H₂⁺ at a bond length of 1 in a spheroidal cavity, lowest σu state: a moment bootstrap for the energy, and which identities to add

An electron moves around two fixed nuclei on the z axis: A, of charge 1, at z = −0.5, and B, of charge 1, at z = 0.5. Its distances are a from A and b from B. A hard wall confines it to a + b ≤ 2. E is the lowest level with angular momentum 0 about the z axis that is odd in z. In atomic units, without the constant Coulomb energy between A and B,
  H = −∇²/2 + V, with V = −1/a − 1/b.
A large variational calculation gives E ≈ 6.7780 (computed). The task is to prove a lower bound without a basis set.

The configurations are |a − b| ≤ 1 ≤ a + b ≤ 2. Let c = (a² + b² − 1)/(2ab), the cosine of the angle between the directions to A and B. Also z = (a² − b²)/2. The lowest state is unique and has no nodes beyond those that its symmetry forces, so it is χ times a function of a and b that is symmetric in a and b, where χ = z. As ∇²χ = 0, ∇²(χf) = χΔf, where Δf = ∇²f + 2∇χ·∇f/χ. Then
  |∇a|² = 1, |∇b|² = 1, ∇a·∇b = c, Δa = 1/(az) + 4/a, Δb = 4/b − 1/(bz).

Let ψ be the lowest state, ⟨X⟩ the mean of X with weight |ψ|², and g = ∇ ln(ψ/χ). For any function f, ⟨f(H − E)⟩ = 0, which after integrating by parts reads
  ⟨f|g|²/2 + f(V − E) − Δf/4⟩ = 0.
For any vector field Y, integrating by parts gives
  ⟨Y·g + div Y/2⟩ = 0,
where div includes the weight |χ|², so that div(h∇v) = ∇h·∇v + hΔv. Here Y and ∇f must stay bounded near the charges, have no jumps, and grow at most like a power, so that no boundary term is left. The bootstrap keeps a few of these identities, forgets that they come from a wave function, and allows any probability distribution of the configuration and of g that satisfies them. The bound is the lowest energy of any allowed distribution. An identity that this distribution already satisfies can't improve it alone. One that it violates may not either, if other distributions tie with it. To prove a bound, add the identities with multipliers, so that f and Y become sums. Completing the square in g gives
  ⟨f(V − E) − Δf/4 + div Y/2 − |Y|²/(2f)⟩ ≤ 0, provided that f ≥ 0.
So if the function in these brackets is nowhere negative with E₀ in place of E, then (E − E₀)⟨f⟩ ≥ 0, and E ≥ E₀. “Proved” means that this was verified rigorously for all configurations by Bernstein subdivision. Proved bounds are rounded down, and the gaps and their percentages come from the bounds and E as printed. Limits are for ε → 0⁺, and a vanishing probability can still add to a mean that is large there. The distributions are rounded, so they meet even the kept identities only to within about 3% of their terms.

Each round scans a list of 16 simple identities for single additions, taking each f with its matching Y. It also looks for groups, by adding all the identities up to some degree and, if they gain, dropping the least useful in turn. It sets aside additions that gain too little, are numerically doubtful, or would bring more than 6 new identities or 17 in all. Of the rest it keeps the one with the largest estimate of ln(old gap/new gap)/(n + 1), even if another has a better bound. Here n is the number of identities added, and the gap is to the computed E. Any other additions shown are picked afterwards, and only if their bounds are worse and don't nearly tie.

Start with (1) and (2):
  (1) f = 1: ⟨|g|²⟩/2 − ⟨1/a⟩ − ⟨1/b⟩ − E = 0.
  (2) Y = ∇a + ∇b: ⟨∇a·g⟩ + ⟨∇b·g⟩ + ⟨1/(az)⟩/2 − ⟨1/(bz)⟩/2 + 2⟨1/a⟩ + 2⟨1/b⟩ = 0.
With f = 1 and Y = ∇a + ∇b, E ≥ 0 is proved, which leaves a gap of 6.8 to the computed E.

Round 1. Some of the candidate identities:
  (3) Y = a²∇b + b²∇a: ⟨b²∇a·g⟩ + ⟨a²∇b·g⟩ − ⟨a²/(bz)⟩/2 + ⟨b²/(az)⟩/2 + 2⟨a²/b⟩ + 2⟨b²/a⟩ + ⟨ac⟩ + ⟨bc⟩ = 0.
  (4) f = a² + b²: ⟨(a² + b²)|g|²⟩/2 − 5 − ⟨a²/b⟩ − ⟨a⟩ − ⟨b²/a⟩ − ⟨b⟩ − E⟨a² + b²⟩ = 0.
  (5) Y = a²∇a + b²∇b: ⟨a²∇a·g⟩ + ⟨b²∇b·g⟩ + ⟨a/z⟩/2 − ⟨b/z⟩/2 + 3⟨a⟩ + 3⟨b⟩ = 0.
Adding identities to those kept so far would give (computed):
  (3): no gain (meaning under about 1% of what is left to gain)
  (3), (4) and (5): E ≥ 2.9
  (5): E ≥ 0.2
Keep (3), (4) and (5). Leaving one of them out would give, for example (computed):
  (4) and (5) alone: E ≥ 1.3
  (3) and (4) alone: E ≥ 1.4
With f = 1 − 0.39a² − 0.39b² and Y = (1.1 − 0.4a² − 0.42b²)∇a + (1.1 − 0.42a² − 0.4b²)∇b, E ≥ 2.8 is proved, which leaves a gap of 4.0.

Round 2. Some of the candidate identities:
  (6) f = a²b + ab²: ⟨(a²b + ab²)|g|²⟩/2 + ⟨a²/(bz)⟩/4 + ⟨a/z⟩/2 − ⟨b²/(az)⟩/4 − ⟨b/z⟩/2 − ⟨a²/b⟩ − 5⟨a⟩/2 − ⟨b²/a⟩ − 5⟨b⟩/2 − ⟨a²⟩ − 2⟨ab⟩ − ⟨ac⟩ − ⟨b²⟩ − ⟨bc⟩ − E⟨a²b + ab²⟩ = 0.
  (7) Y = a∇a + b∇b: ⟨a∇a·g⟩ + ⟨b∇b·g⟩ + 5 = 0.
  (8) f = a + b: ⟨(a + b)|g|²⟩/2 − ⟨1/(az)⟩/4 + ⟨1/(bz)⟩/4 − ⟨1/a⟩ − ⟨1/b⟩ − 2 − ⟨a/b⟩ − ⟨b/a⟩ − E⟨a + b⟩ = 0.
  (9) Y = a∇b + b∇a: ⟨b∇a·g⟩ + ⟨a∇b·g⟩ − ⟨a/(bz)⟩/2 + ⟨b/(az)⟩/2 + 2⟨a/b⟩ + 2⟨b/a⟩ + ⟨c⟩ = 0.
Adding identities to those kept so far would give (computed):
  (6): E ≥ 3.7
  (7): E ≥ 3.1
  (7), (8) and (9): E ≥ 3.6
Keep (6). With f = 1 − 0.3a² − 0.3b² − 0.14a²b − 0.14ab² and Y = (1.33 − 0.4a² − 0.54b²)∇a + (1.33 − 0.54a² − 0.4b²)∇b, E ≥ 3.6 is proved, which leaves a gap of 3.2.
One more round was tried, but did not end in a better proved bound.

With 6 identities, the gap is 47% of the first one.